Casimir inequalities for the spin-1 Heisenberg bond-alternating chain

Each cell n ∈ ℤ has spins aₙ and bₙ of length 1 (ħ = 1), and

H = Σₙ [aₙ·bₙ − bₙ·aₙ₊₁].

Bound the ground-state energy per cell, e, in exact rationals by adding angular momenta.

Bounds and percentage ranges are rounded outwards (lower ends down, upper ends up). The gap and percentages come from the printed bounds.

Averaged over n, let x = ⟨aₙ·bₙ⟩ and y = ⟨bₙ·aₙ₊₁⟩, so that e = x − y. A block here is two groups of spins, with one coupling inside each and one between them. The pairs in a group of total length A add up to [A(A + 1) − Σs(s + 1)]/2, and groups of lengths A ≥ B have a scalar product in [−B(A + 1), AB]. A block's lowest level is a linear inequality on the means, and a linear program combines these.

Single bonds give x ≥ −2 and y ≤ 1, so e ≥ −2 − 1 = −3. Such blocks of three, four, five or six gain nothing in x and y alone.

All two-group blocks of up to six among seven consecutive spins (ordered a₁, b₁, a₂, …), with 9 unknowns, stay at −3.

From above, take products of blocks in which two groups at full length are coupled to their least total spin. The projection theorem gives the moments, and a bond between blocks has their product. Periods of 1, 2, 3 and 4 cells were searched.
- Single spins, repeated every two cells: point a₁, b₂ up and b₁, a₂ down. Then x = −1 and y = 1, so e ≤ −2.
- Pairs: nothing lower was found.
- Up to five spins: nothing lower was found.

Numerically, locally translation-invariant density matrices on 7 spins certify e ≥ −2.511 (0.6 s for the best cluster tried), and a matrix-product state of bond dimension 32 certifies e ≤ −2.483 (0.7 s). The gap between the rational bounds −3 and −2 is 1.00, about 40% of |e| ≈ 2.483. By the numerical bounds, the rational lower bound's own error is 48 to 52% of that gap.

The matrix-product state has x = −1.697 and y = 0.787 (uncertified). Its excess over −3 is the sum of each inequality's slack times its multiplier:

inequality | slack | multiplier | product
x ≥ −2 | 0.303 | 1 | 0.303
y ≤ 1 | 0.213 | 1 | 0.213

These products, from the rounded means, add up to 0.516.